A lower bound from overlapping impurity models for a 12-site piece of the square lattice in the attractive Hubbard model

The sites, with one orbital each, lie on a square grid:

 1   2
 3   4   5   6
     7   8   9  10
    11  12

The 15 nearest-neighbour bonds are 1–2, 3–4–5–6, 7–8–9–10, 11–12, 1–3, 2–4, 4–7, 5–8, 6–9, 7–11 and 8–12. The Hamiltonian is H = −Σ tᵢⱼhᵢⱼ + U Σ nᵢ↑nᵢ↓, where hᵢⱼ = Σσ (c†ᵢσ cⱼσ + h.c.) hops along a bond. The hopping tᵢⱼ is 0.3 on the diagonals 1–4, 2–3, 2–5, 3–7, 4–8, 5–7, 5–9, 6–8, 6–10, 7–12, 8–11 and 9–12, and 1 on the other bonds, with U = −2.

We bound E₀, the lowest energy of this finite lattice model with six electrons, by writing H as small impurity models plus free electrons.

Bounds are rounded outwards (lower ones down, upper ones up, after a tiny safety margin that can shift even round values). Gaps and their percentages come from the printed numbers.

The one-electron levels are −3.470, −2.227, −1.593, −0.669, −0.041, 0.290, 0.377, 0.807, 1.101, 1.472, 1.750 and 2.203, so six free electrons close a shell below a gap of 0.924. The best determinant found gives −16.165 and a Lanczos vector of spin 0 over 48,400 determinants gives E₀ ≤ −16.554. The difference, 0.389, serves as the correlation energy.

Let P be the spin-summed density matrix of free electrons at a temperature τ. For τ = 0.3, the best of seven tried for single sites, the chemical potential is −1.15 and the occupations, each rounded from its full value, are over 1.99, 1.95, 1.63, 0.34, 0.05, 0.02, 0.01 and under 0.01 (×5). In P, site i is tied to just one other orbital, its bath fᵢ ∝ Σ Pᵢⱼcⱼ over j ≠ i. Since −2n↑n↓ = −(n − 1)² − (n − 1), we take from H, for each site, the two-orbital piece −(nᵢ − 1)² − vΣσ(c†ᵢσfᵢσ + h.c.) + a(nᵢ − 1) + b(Σσ f†ᵢσfᵢσ − 1), with fᵢ normalized. What remains has no interaction, and the lowest energies of all the parts add up to a lower bound, although the fᵢ overlap. A piece's lowest energy is taken over all electron numbers. Below, fᵢ is row i of 100P, rounded and without its smallest entries; v, a and b are tuned; and the slack is the piece's mean in the trial state less its bound.

site | fᵢ ∝ | v | a | b | energy ≥ | slack
1 | 44c₂ + 44c₃ + 39c₄ − 12c₁₂ − 10c₈ − 9c₉ − 9c₁₁ + 6c₅ − 5c₆ + 3c₇ | 0.38 | 0.26 | 0.12 | −1.4442 | 0.034
2 | 45c₄ + 44c₁ + 42c₃ + 16c₅ − 13c₁₂ − 11c₁₁ + 7c₇ − 7c₉ − 5c₈ − 3c₁₀ | 0.57 | 0.59 | 0.25 | −1.8426 | 0.014
3 | 45c₄ + 44c₁ + 42c₂ + 14c₇ − 11c₉ + 10c₅ − 8c₁₂ − 7c₆ − 5c₁₀ − 4c₈ − 3c₁₁ | 0.55 | 0.56 | 0.24 | −1.8002 | 0.014
4 | 45c₂ + 45c₃ + 39c₁ + 31c₅ + 31c₇ + 15c₈ − 8c₁₀ − 5c₉ + 4c₁₁ + 3c₆ | 0.6 | −0.08 | −0.29 | −1.8368 | 0.050
5 | 38c₆ + 34c₈ + 33c₉ + 31c₄ + 16c₂ + 16c₇ + 13c₁₀ + 10c₃ + 6c₁ − 4c₁₁ | 0.31 | 0.21 | 0.11 | −1.3219 | 0.052
6 | 52c₉ + 38c₅ + 32c₁₀ + 26c₈ − 17c₁₁ − 8c₇ − 7c₃ − 5c₁ − 4c₁₂ + 3c₄ | 0.64 | 0.65 | 0.31 | −1.9601 | 0.023
7 | 44c₁₁ + 39c₈ + 38c₁₂ + 31c₄ + 16c₅ + 14c₃ − 12c₁₀ − 8c₆ + 7c₂ + 3c₁ − 3c₉ | 0.5 | 0.41 | 0.23 | −1.6541 | 0.040
8 | 39c₇ + 39c₁₂ + 36c₉ + 34c₅ + 33c₁₁ + 26c₆ + 15c₄ + 12c₁₀ − 10c₁ − 5c₂ − 4c₃ | 0.76 | 0.7 | 0.33 | −2.1774 | 0.025
9 | 52c₆ + 41c₁₀ + 36c₈ + 33c₅ − 11c₃ + 10c₁₂ − 9c₁ − 7c₂ − 6c₁₁ − 5c₄ − 3c₇ | 0.42 | 0.28 | 0.2 | −1.4875 | 0.055
10 | 41c₉ + 32c₆ + 13c₅ − 12c₇ + 12c₈ − 12c₁₁ − 8c₄ − 5c₃ − 3c₂ | 0.27 | 0.23 | 0.08 | −1.3101 | 0.028
11 | 47c₁₂ + 44c₇ + 33c₈ − 17c₆ − 12c₁₀ − 11c₂ − 9c₁ − 6c₉ + 4c₄ − 4c₅ − 3c₃ | 0.41 | 0.33 | 0.17 | −1.5001 | 0.043
12 | 47c₁₁ + 39c₈ + 38c₇ − 13c₂ − 12c₁ + 10c₉ − 8c₃ − 4c₆ | 0.35 | 0.27 | 0.13 | −1.4001 | 0.042

The 12 pieces add up to at least −19.7351. H's one-body matrix less theirs has eigenvalues e = −2.542, −1.226, −1.081 (twice), −1.078, −0.998, −0.773, −0.124, 0.266, 0.498, 0.648 and 1.201, and the remainder is Σ e(n − 1) over those orbitals, plus (U/2)(6 − 12) = 6. With 6 electrons Σ e(n − 1) is at least −3.409, so E₀ ≥ 6 − 3.409 − 19.7351 = −17.1441. The 12 pieces' slacks add up to 0.420, which is 71% of the 0.5901 between this and the upper bound. The pieces take so much hopping that the gap at the Fermi level shrinks from 0.924 to almost nothing in the remainder.

With P unrounded, τ sets how far the baths reach. A piece can also be a bond with its baths (orthogonalized to it and each other), any one-body terms and tuned shares of U. Each bound is found and verified in about 0.3 s for sites and 1.7 s for bonds, and gaps are shares of the correlation energy.

τ | neighbours' share of Σ Pᵢⱼ², i ≠ j | E₀ ≥ from 12 sites | gap | E₀ ≥ from 15 bonds | gap
0.1 | 62% | −17.382 | 213% | −16.814 | 67%
0.2 | 65% | −17.238 | 176% | −16.810 | 66%
0.3 | 68% | −17.136 | 150% | −16.813 | 67%
0.5 | 73% | −17.148 | 153% | −16.820 | 68%
0.7 | 76% | −17.284 | 188% | −16.816 | 67%
1 | 80% | −17.465 | 234% | −16.823 | 69%
2 | 85% | −17.655 | 283% | −16.918 | 94%

Without baths, the bounds and gaps are −20.581 (1035%) for sites, −18.812 (580%) for bonds and −17.862 (336%) for triples. At best, −16.810 ≤ E₀ ≤ −16.554. At other U, the best of those temperatures give:

U | best determinant | E₀ ≤ | τ | E₀ ≥ from sites | gap | τ | E₀ ≥ from bonds | gap
−0.5 | −14.9715 | −14.9938 | 0.1 | −15.0345 | 183% | 0.1 | −15.0084 | 65%
−1 | −15.365 | −15.457 | 0.2 | −15.624 | 182% | 0.1 | −15.518 | 66%
−4 | −18.018 | −19.508 | 0.7 | −20.869 | 91% | 1 | −20.056 | 37%
−8 | −26.704 | −28.161 | 2 | −29.730 | 108% | 2 | −28.865 | 48%